H₂⁺ at a bond length of 2 in a spheroidal cavity, lowest σu state: finding a lower bound with a short, complete proof

An electron moves around two fixed nuclei on the z axis: A, of charge 1, at z = −1, and B, of charge 1, at z = 1. Its distances are a from A and b from B. A hard wall confines it to a + b ≤ 3. E is the lowest level with angular momentum 0 about the z axis that is odd in z. In atomic units, without the constant Coulomb energy between A and B,
  H = −∇²/2 + V, with V = −1/a − 1/b.
A large variational calculation gives a computed E, which guides the searches but is not used in the proofs. The task is to prove a lower bound without a basis set, and to find an upper bound.

The configurations are |a − b| ≤ 2 ≤ a + b ≤ 3. Let c = (a² + b² − 4)/(2ab), the cosine of the angle between the directions to A and B. Also z = (a² − b²)/4. The lowest state is unique and has no nodes beyond those that its symmetry forces, so it is χ times a function of a and b that is symmetric in a and b, where χ = z. As ∇²χ = 0, ∇²(χf) = χΔf, where Δf = ∇²f + 2∇χ·∇f/χ. Then
  |∇a|² = 1, |∇b|² = 1, ∇a·∇b = c, Δa = 2/(az) + 4/a, Δb = 4/b − 2/(bz).

The local energy of φ = χ exp(−S) is
  W = Hφ/φ = V + ΔS/2 − |∇S|²/2.
For any state ψ of this form, integration by parts gives ⟨ψ|H − W|ψ⟩ = ∫|∇ψ − ψ∇φ/φ|²/2 ≥ 0, so E ≥ inf W (Barta's inequality). Here S must be finite inside the region. It may have cusps, but no kink across a surface, which would add a delta function to W. To be checked by hand, the proof must be short, so allow at most 45 terms in the numerator of W minus a constant, as one fraction in a and b. Limits are for ε → 0⁺. Proved bounds are rounded outwards.

A beam search adds simple terms to S one at a time, within that limit, with constants sized from the variational calculation. At each step it keeps up to three forms of S, judged by their gap to the computed E and the length of the numerator, and in all it tries about 16. The steps below retrace the start of the winning form, and show in hindsight that all but the last fall short of the final bound. Each new term is compared with others that are picked afterwards, from those that do clearly worse, or from the best few of those that are too long for the search.

Start with S = α(a + b) + β ln(3 − a − b), for which
  W = α/(az) − α/(bz) + (2α − 1)/a + (2α − 1)/b − β/(az(3 − a − b)) + β/(bz(3 − a − b)) − 2β/(a(3 − a − b)) − 2β/(b(3 − a − b)) − β/(3 − a − b)² − βc/(3 − a − b)² − (α − β/(3 − a − b))² − c(α − β/(3 − a − b))².
A search over simple configurations finds a few that bound inf W from above.
  At a = 1.4, b = 1.2 (on the side of B), W is W₁ = −23α²/28 + 115αβ/28 − 575β²/112 + 85α/39 − 46225β/4368 − 65/42.
  At a = 1, b = 1 (between A and B, in the midplane), W is W₂ = 2α − 2β − 2.
So inf W ≤ 336W₁/911 + 575W₂/911 = −276α²/911 + 1380αβ/911 − 1725β²/911 + 24470α/11843 − 61175β/11843 − 1670/911, which is concave. Whatever the coefficients, that is at most 1.7.

Some candidates for a term γf, with all the coefficients optimized (computed):
  f | terms in the numerator | best γ | inf W
  (a + b)² | 36 | no gain (meaning under about 1% of what is left to gain)
  a² + b² | 34 | 0.28 | 2.88
  (a − b)² | 36 | 0.14 | 2.80
  ab/(2 + a + b) | 45 | −2.4 | 2.78
  ln(a² + b²) | 47 | 0.88 | 2.53
The winning form has f = a² + b², for which Δf = 20, so that S = α(a + b) + β ln(3 − a − b) + γ(a² + b²).
The winning form has one more term, ln(a + b), which raises inf W to about 2.952 (computed). But no short proof is found beyond this step, so stop here.
This step's optimum has α ≈ 0.130, β ≈ −0.970 and γ ≈ 0.280. To leave room to round the coefficients, aim for E ≥ 2.86. No short proof of that is found, so settle for E ≥ 2.8. The best bound proved along the way is E ≥ 2.92, with S = −(a + b)/5 − ln(3 − a − b) + 3(a² + b²)/10 + 11 ln(a + b)/20, but its proof is not short enough to check by hand.

Round the coefficients to fractions one at a time, optimizing the rest again. Repeat with larger denominators, and keep the shortest proof found. With S = 3(a + b)/20 − 19 ln(3 − a − b)/20 + 11(a² + b²)/40,
  ∂S/∂a = 3/20 + 11a/20 + 19/(20(3 − a − b)) = (28 + 30a − 3b − 11a² − 11ab)/(20(3 − a − b))
  ∂S/∂b = 3/20 + 11b/20 + 19/(20(3 − a − b)) = (28 − 3a + 30b − 11ab − 11b²)/(20(3 − a − b))
  ΔS = 3/(10az) − 3/(10bz) + 3/(5a) + 3/(5b) + 11/2 + 19/(10az(3 − a − b)) − 19/(10bz(3 − a − b)) + 19/(5a(3 − a − b)) + 19/(5b(3 − a − b)) + 19(1 + c)/(10(3 − a − b)²)
Multiply W − 2.8 by D = 800ab(3 − a − b)²(a + b), which is positive, one part at a time:
  D(V − 2.8) = −7200a² − 14400ab − 7200b² + 4800a³ − 5760a²b − 5760ab² + 4800b³ − 800a⁴ + 10240a³b + 22080a²b² + 10240ab³ − 800b⁴ − 2240a⁴b − 6720a³b² − 6720a²b³ − 2240ab⁴
  DΔS/2 = −13440 + 4400a + 4400b + 6240a² + 12480ab + 6240b² − 2580a³ + 12060a²b + 12060ab² − 2580b³ + 240a⁴ − 12240a³b − 24960a²b² − 12240ab³ + 240b⁴ + 2200a⁴b + 6600a³b² + 6600a²b³ + 2200ab⁴
  D|∇S|²/2 = ab(28 + 30a − 3b − 11a² − 11ab)²(a + b) − (28 + 30a − 3b − 11a² − 11ab)(28 − 3a + 30b − 11ab − 11b²)(4 − a² − b²)(a + b) + ab(28 − 3a + 30b − 11ab − 11b²)²(a + b)
    = −3136a − 3136b − 3024a² − 6048ab − 3024b² + 2376a³ + 2772a²b + 2772ab² + 2376b³ + 624a⁴ + 5400a³b + 9552a²b² + 5400ab³ + 624b⁴ − 398a⁵ − 296a⁴b − 3254a³b² − 3254a²b³ − 296ab⁴ − 398b⁵ + 33a⁶ − 1254a⁵b − 2409a⁴b² − 2244a³b³ − 2409a²b⁴ − 1254ab⁵ + 33b⁶ + 242a⁶b + 726a⁵b² + 968a⁴b³ + 968a³b⁴ + 726a²b⁵ + 242ab⁶
  N = D(W − 2.8) = −13440 + 7536a + 7536b + 2064a² + 4128ab + 2064b² − 156a³ + 3528a²b + 3528ab² − 156b³ − 1184a⁴ − 7400a³b − 12432a²b² − 7400ab³ − 1184b⁴ + 398a⁵ + 256a⁴b + 3134a³b² + 3134a²b³ + 256ab⁴ + 398b⁵ − 33a⁶ + 1254a⁵b + 2409a⁴b² + 2244a³b³ + 2409a²b⁴ + 1254ab⁵ − 33b⁶ − 242a⁶b − 726a⁵b² − 968a⁴b³ − 968a³b⁴ − 726a²b⁵ − 242ab⁶
Using the symmetry, put a = 3/2 + v − w/2 and b = 3/2 − v − w/2, with 0 ≤ v ≤ 1 and 0 ≤ w ≤ 1. Then
  4N = 1140 − 3648w − 1059w² + 22473w³ − 5328v²w² − 27350w⁴ + 1776v²w³ + 11230w⁵ + 5808v⁴w² − 1947w⁶ − 1936v⁴w³ + 121w⁷
    Its terms come closest to cancelling near v² = 0.46, w = 1, so try simple squares, including some that are small there, and choose among them by linear programming:
    = (1 − 3w + 2w²)²(1100 + 2700w + 7v²w + 100w³) + 33w²(5 − 11v²)² + 15w²(1 − w)(5 − 11v²)² + w(1 − w)(239 + 870w³ + 19w⁵) + w(1 − v²)(7 + 86w² + 121v²w²) + 6w(1 − v²w) + 28w³(1 − v²w²) + 40(1 − w²)³ + 2w³(1 − w³)(363 + 130w) + 8w³ + 84v²w⁴
In the final forms, every term is a product of squares and of factors that are nonnegative in the allowed ranges, so W ≥ 2.8 everywhere, and E ≥ 2.8.

For an upper bound, try ψ = χP, with P equal to (3 − a − b) times a polynomial. With the parameters optimized (computed), a constant polynomial gives 3.743. Add up to three more terms, one at a time, for as long as each closes at least 5% of the gap to the computed E and leaves the working short.
For the first of them, eight candidates are tried. The best, and a few of those that do clearly worse, would give:
  a³ + b³: 3.104
  (a − b)⁴: 3.541
  a² + b²: 3.067
Keep a² + b².
The other seven are tried for the next term. The best, a⁴ + b⁴, would give 3.058, but no short working is found with it, so it is not kept.

Take S = 0 and P = (15 − 2a² − 2b²)(3 − a − b). By the variational principle E ≤ ⟨WP² + |∇P|²/2⟩/⟨P²⟩, where ⟨X⟩ is the mean of X with weight |χ|². Here
  W = V + ΔS/2 − |∇S|²/2 = −1/a − 1/b
  P² = 2025 − 1350a − 1350b − 315a² + 450ab − 315b² + 360a³ + 360a²b + 360ab² + 360b³ − 24a⁴ − 120a³b − 48a²b² − 120ab³ − 24b⁴ − 24a⁵ − 24a⁴b − 48a³b² − 48a²b³ − 24ab⁴ − 24b⁵ + 4a⁶ + 8a⁵b + 12a⁴b² + 16a³b³ + 12a²b⁴ + 8ab⁵ + 4b⁶
  |∇P|²/2 = 225(1 + c) + 180a(1 + c) + 180b(1 + c) − 24a²(2 + 5c) + 24ab(c − 5) − 24b²(2 + 5c) − 24a³(3 + c) − 24a²b(3 + 5c) − 24ab²(3 + 5c) − 24b³(3 + c) + 4a⁴(5 + 3c) + 32a³b(1 + c) + 8a²b²(5 + 7c) + 32ab³(1 + c) + 4b⁴(5 + 3c)
Put a = λ + μ and b = λ − μ. The volume element times |χ|² is proportional to λ²μ²(λ² − μ²), with μ from −1 to 1 and λ from 1 to 1.5. Every integrand is then a polynomial.
With the exact means, ⟨P²⟩ ≈ 10.285 and ⟨WP² + |∇P|²/2⟩ ≈ 31.549, which proves E ≤ 3.068.

Together, 2.8 ≤ E ≤ 3.068, a window of 0.268.